Sum-rule bounds on the π polarizability of NH₂CHCHCHCHBH₂

C₄H₈BN is the planar all-trans zigzag NH₂–CH–CH–CH–CH–BH₂, numbered 1 to 6 in that order. Its chain bonds lie in the yz plane at ±30° to +y, with the even atoms towards +z, and all its angles are 120°. It has N1–C2 = 1.36, C2–C3 = 1.37, C3–C4 = 1.44, C4–C5 = 1.38, C5–B6 = 1.52, N–H = 1.01, C–H = 1.09 and B–H = 1.19 Å. Ĥ is the Coulomb Hamiltonian of 6 π electrons (38 more are frozen) in 6 orbitals: π₁² π₂² π₃² of Hartree–Fock (RHF) in cc-pVDZ, and the 3 virtual π combinations closest to the STO-3G space. Its rounded integrals define a finite-basis problem, not the continuum one. Energies are in Eh, with totals counted from E(RHF) = −235.230 Eh. The Fock levels are π₁ −0.525 (56% on N1), π₂ −0.407 (34% on C4), π₃ −0.275 (31% on C5), π₄ 0.166 (34% on B6), π₅ 0.314 (35% on B6) and π₆ 0.422 (31% on C5). Percentages are uncertified weights of orbitals on atoms and, below, of vectors in excitations i → a of the RHF determinant (only the largest are listed).

ψ is the lowest of 175 ¹A′ states (in Cs). An excited state n, at ω above it, has strength s = |⟨n|Y|ψ⟩|², where Y sums the electrons' coordinates. Bound α_yy = 2Σs/ω, and likewise α_zz, in atomic units, from the sums m_k = Σsωᵏ, which are expectation values in ψ, and a sharp floor under ω. Bounds are rounded outwards. Widths are taken from the printed bounds; other table entries, intermediate steps and diagnostics use unrounded values.

Y takes ψ into 174 excited ¹A′ states, as 88% π₃ → π₄. The lowest (86% π₃ → π₄) has ω ≥ Δ = 0.251. Both ψ and Δ come from an untimed diagonalization, and are then verified. The sums are m₀ = 8.75296, m₁ = 2.34484, m₂ = 0.672150 and m₃ = 0.221543. Putting every ω at Δ gives Unsöld's α_yy ≤ 2m₀/Δ = 17.506/0.251 ≈ 69.8. The mean is a₁ = m₁/m₀ = 0.26789, so by convexity α_yy ≥ 17.506/0.26789 ≈ 65.3. With the variance b₁² = m₂/m₀ − a₁² ≈ 0.005025, the worst case is a 2×2 matrix with elements a₁, b₁ and a* that has one level at Δ. That needs a* = 0.251 + 0.005025/(0.26789 − 0.251) ≈ 0.5485, so α_yy ≤ 17.506/(0.26789 − 0.005025/0.5485) ≈ 67.7. From m₃ the true element is a₂ ≈ 0.6751, and 17.506/(0.26789 − 0.005025/0.6751) ≈ 67.21 is a lower bound again. In general the sums through m_2k fix k Lanczos steps, and α_yy = 2m₀/(a₁ − b₁²/(a₂ − b₂²/…)). As the derivatives of 1/ω alternate in sign, this is too low when cut off after a_k (Gauss), and too high when closed by the a* that puts a pole at Δ (Radau):
k | a_k | b_k | a* | α_yy ≥ | ≤ | width/middle
1 | 0.2679 | 0.07089 | 0.5485 | 65.3 | 67.7 | 3.6%
2 | 0.6751 | 0.2620 | 0.7932 | 67.21 | 67.50 | 0.43%
3 | 1.000 | 0.3324 | 0.7844 | 67.432 | 67.474 | 0.062%
4 | 1.182 | 0.4100 | 0.6739 | 67.4582 | 67.4661 | 0.012%

The 4 steps take 0.3 ms. At k = 2, Gauss puts the rounded strengths 8.510 at 0.256 and 0.243 at 0.687, and Radau 8.180 at 0.251, 0.541 at 0.480 and 0.032 at 1.005. The uncertified spectrum's main lines are 8.17 at 0.251 (86% π₃ → π₄), 0.136 at 0.471 (58% π₁ → π₄) and 0.174 at 0.511 (37% π₃² → π₄²). Radau's pole at Δ gives 97% of its bound, and the real level 96% of α_yy. The upper side has 13% of the unrounded slack. The oscillator strengths sum to 2m₁ = 4.69, against 6 active electrons.

Z takes ψ into 174 excited ¹A′ states, as 34% π₂ → π₆, 19% π₃ → π₅ and 16% π₁ → π₅. The lowest (86% π₃ → π₄) has ω ≥ Δ = 0.251. Here m₀ = 1.434, so α_zz ≤ 2.867/0.251 ≈ 11.5, and then:
k | a_k | b_k | a* | α_zz ≥ | ≤ | width/middle
1 | 0.5410 | 0.1180 | 0.2990 | 5.29 | 5.80 | 9.2%
2 | 0.6384 | 0.2711 | 0.4675 | 5.522 | 5.600 | 1.4%
3 | 0.9782 | 0.3964 | 0.5587 | 5.553 | 5.569 | 0.29%

By each table's last row, the difference α_yy − α_zz lies in [61.8892, 61.9131], and its sign is settled at k = 1. At a frequency ν < 0.251, 2/ω becomes 1/(ω − ν) + 1/(ω + ν). At k = 4, the ν² coefficient of α_yy lies in [1040.0, 1041.6], and α_yy(ν) in:
ν | k = 1 | k = 2 | k = 4
0.075 | [70.9, 74.2] | [73.47, 73.95] | [73.874, 73.894]
0.15 | [95.1, 104.5] | [102.0, 104.0] | [103.64, 103.78]
0.23 | [248, 414] | [346, 410] | [396, 408]

Changing C2–C3 from 1.37 Å, with new orbitals:
C2–C3 | Δ | m₀ | a₁ | b₁ | α_yy at k = 1 | at k = 4
1.20 Å | 0.274 | 7.497 | 0.3025 | 0.0841 | [49.5, 51.9] | [51.7112, 51.7172]
1.50 Å | 0.229 | 9.843 | 0.2445 | 0.0711 | [80.5, 83.7] | [83.376, 83.389]
1.60 Å | 0.209 | 10.81 | 0.2274 | 0.0747 | [95.0, 99.9] | [99.319, 99.351]

So α_yy rises at each step from 1.20 Å to 1.60 Å.